Density-matrix conditions for a 12-site piece of the triangular lattice in the Hubbard model

The sites, with one orbital each, lie on a triangular grid:

   1   2   3
 4       5   6
   7   8       9
    10  11  12

The 17 nearest-neighbour bonds are 1–2–3, 5–6, 7–8, 10–11–12, 1–4, 2–5, 3–5, 3–6, 4–7, 5–8, 6–9, 7–10, 8–10, 8–11 and 9–12. The Hamiltonian is H = −t Σ hᵢⱼ + U Σ nᵢ↑nᵢ↓, where hᵢⱼ = Σσ (c†ᵢσ cⱼσ + h.c.) hops along a bond. Here t = 1 and U = 3, so energies are in units of t.

We bound E₀, the lowest energy of this finite lattice model with eight electrons and any spin, by minimizing ⟨H⟩ under conditions that every two-electron density matrix obeys. The dual solutions are verified in interval arithmetic.

Bounds are rounded outwards (lower ones down, upper ones up). Gaps, gains and their percentages come from the printed numbers.

The one-electron levels are −3.097, −2.432, −1.618, −1.117, −0.618, 0.509, 0.580, 0.618, 1.521, 1.618, 1.704 and 2.332, so eight free electrons close a shell below a gap of 0.499. The best determinant found, which breaks spin symmetry with |n↑ − n↓| up to 0.46, gives E₀ ≤ −12.5503 and a Lanczos vector of spin 0 over 245,025 determinants gives E₀ ≤ −13.4950, a correlation energy of 0.9447.

Averaged over spin rotations and the four permutations of the sites that preserve H, the one- and two-electron density matrices have 1446 distinct entries, which fix ⟨H⟩ and are tied by ⟨Σnᵢ⟩ = 8 and ⟨c†c(Σnᵢ − 8)⟩ = 0. Condition D asks for ⟨A†A⟩ ≥ 0 for every combination A of products cc, which gives blocks of 78 singlet and 66 triplet pairs. Alone, it lets all 28 electron pairs take the ground state of two electrons with the one-body terms divided by 7. That energy is at least −0.8226 for a singlet and −0.7899 for a triplet, so E₀ ≥ 28×(−0.8226) = −23.0328. This puts 6.71 electrons in one orbital.

Q does the same for c†c†, and G for c†c less a constant, with 144 charge and 144 spin operators. T1 and T2 ask for ⟨A†A + AA†⟩ ≥ 0 with A made of ccc or of c†cc, in which three-electron terms cancel. Here their terms lie on at most two sites or on one of the 26 connected triples. Symmetry splits the blocks further.

conditions | largest block | seconds | E₀ ≥ | gap/correlation energy
DQ | 26 | 3.0 | −15.074 | 167%
DG | 40 | 7.1 | −13.804 | 33%
DQG | 40 | 7.8 | −13.7170 | 23%
DQG + T1 | 50 | 8.3 | −13.6926 | 21%
DQG + T2 terms within a bond | 40 | 6.2 | −13.7170 | 23%
DQG + T2 terms on any two sites | 112 | 8.7 | −13.6944 | 21%
DQG + T1 + T2 | 154 | 15 | −13.6322 | 15%

The optima found violate the missing conditions by these lowest eigenvalues, for A with a unit vector of coefficients over distinct products of spin orbitals.

optimum | Q (singlet, triplet) | G (charge, spin) | T1 (spin ½, 3/2) | T2 (spin ½, 3/2)
D | −2.9, −2.9 | −7.7, −20 | −2.5, −2.2 | −11, −12
DQ | imposed | −0.15, −0.26 | −0.055, −0.013 | −0.25, −0.23
DG | −0.10, −0.0023 | imposed | −0.034, ≥ 0 | −0.025, −0.0066
DQG | imposed | imposed | −0.0061, ≥ 0 | −0.014, −0.0052
DQG + T1 | imposed | imposed | imposed | −0.0098, −0.0036

A most violated T2 operator at the DQG optimum has 5%, 65% and 30% of its weight on one, two and three sites. Of the 0.0848 that T1 and T2 gain together, T1 alone brings 29% and T2 within bonds 0%. Taking one block out of DQG lowers its unrounded bound by 0.438 for D's singlets, 0.403 for G's spin block, 0.086 for Q's singlets, 0.044 for G's charge block and 0.027 for D's triplets, and by under 0.001 for Q's triplets. Some of the uncertified optimal moments compare with the symmetry-averaged trial state's as follows.

moment | DQ | DQG | all five | trial state
⟨n₁⟩ | 0.748 | 0.759 | 0.769 | 0.796
⟨n₂⟩ | 0.611 | 0.610 | 0.601 | 0.569
⟨n₃⟩ | 0.607 | 0.598 | 0.596 | 0.601
⟨n₅⟩ | 0.675 | 0.665 | 0.665 | 0.670
⟨n₁↑n₁↓⟩ | 0.025 | 0.054 | 0.061 | 0.073
⟨n₂↑n₂↓⟩ | 0.006 | 0.036 | 0.041 | 0.043
⟨n₃↑n₃↓⟩ | 0.008 | 0.042 | 0.047 | 0.051
⟨n₅↑n₅↓⟩ | 0.014 | 0.057 | 0.063 | 0.069
⟨h₁₂⟩ | 0.840 | 0.841 | 0.842 | 0.814
⟨h₁₄⟩ | 1.319 | 1.211 | 1.244 | 1.327
⟨h₂₃⟩ | 0.876 | 0.875 | 0.876 | 0.879
⟨h₂₅⟩ | 0.813 | 0.822 | 0.825 | 0.826
⟨h₃₅⟩ | 1.136 | 1.125 | 1.137 | 1.159
⟨S₁·S₂⟩ | −0.165 | −0.090 | −0.087 | −0.072
⟨S₁·S₄⟩ | −0.441 | −0.271 | −0.287 | −0.335
⟨S₂·S₃⟩ | −0.169 | −0.101 | −0.097 | −0.092
⟨S₂·S₅⟩ | −0.145 | −0.091 | −0.087 | −0.080
natural occupation 3 | 1.951 | 1.892 | 1.901 | 1.878
natural occupation 4 | 1.734 | 1.594 | 1.661 | 1.847
natural occupation 5 | 0.120 | 0.297 | 0.260 | 0.141
natural occupation 6 | 0.046 | 0.094 | 0.089 | 0.098

As the electron number N varies, the first three rungs give these lower bounds.

N | best determinant | trial spin | E₀ ≤ | DQ | DG | DQG | last gap/correlation energy
4 | −9.7313 | 0 | −10.0739 | −10.374 | −10.0848 | −10.0805 | 1.9%
5 | −11.125 | 1/2 | −11.512 | −12.020 | −11.568 | −11.558 | 12%
6 | −12.140 | 0 | −12.694 | −13.466 | −12.794 | −12.774 | 14%
7 | −12.505 | 1/2 | −13.244 | −14.439 | −13.486 | −13.432 | 25%
8 | −12.5503 | 0 | −13.4950 | −15.074 | −13.804 | −13.7170 | 23%
9 | −12.165 | 1/2 | −13.281 | −15.338 | −13.735 | −13.635 | 32%
10 | −11.481 | 0 | −12.731 | −15.160 | −13.207 | −13.117 | 31%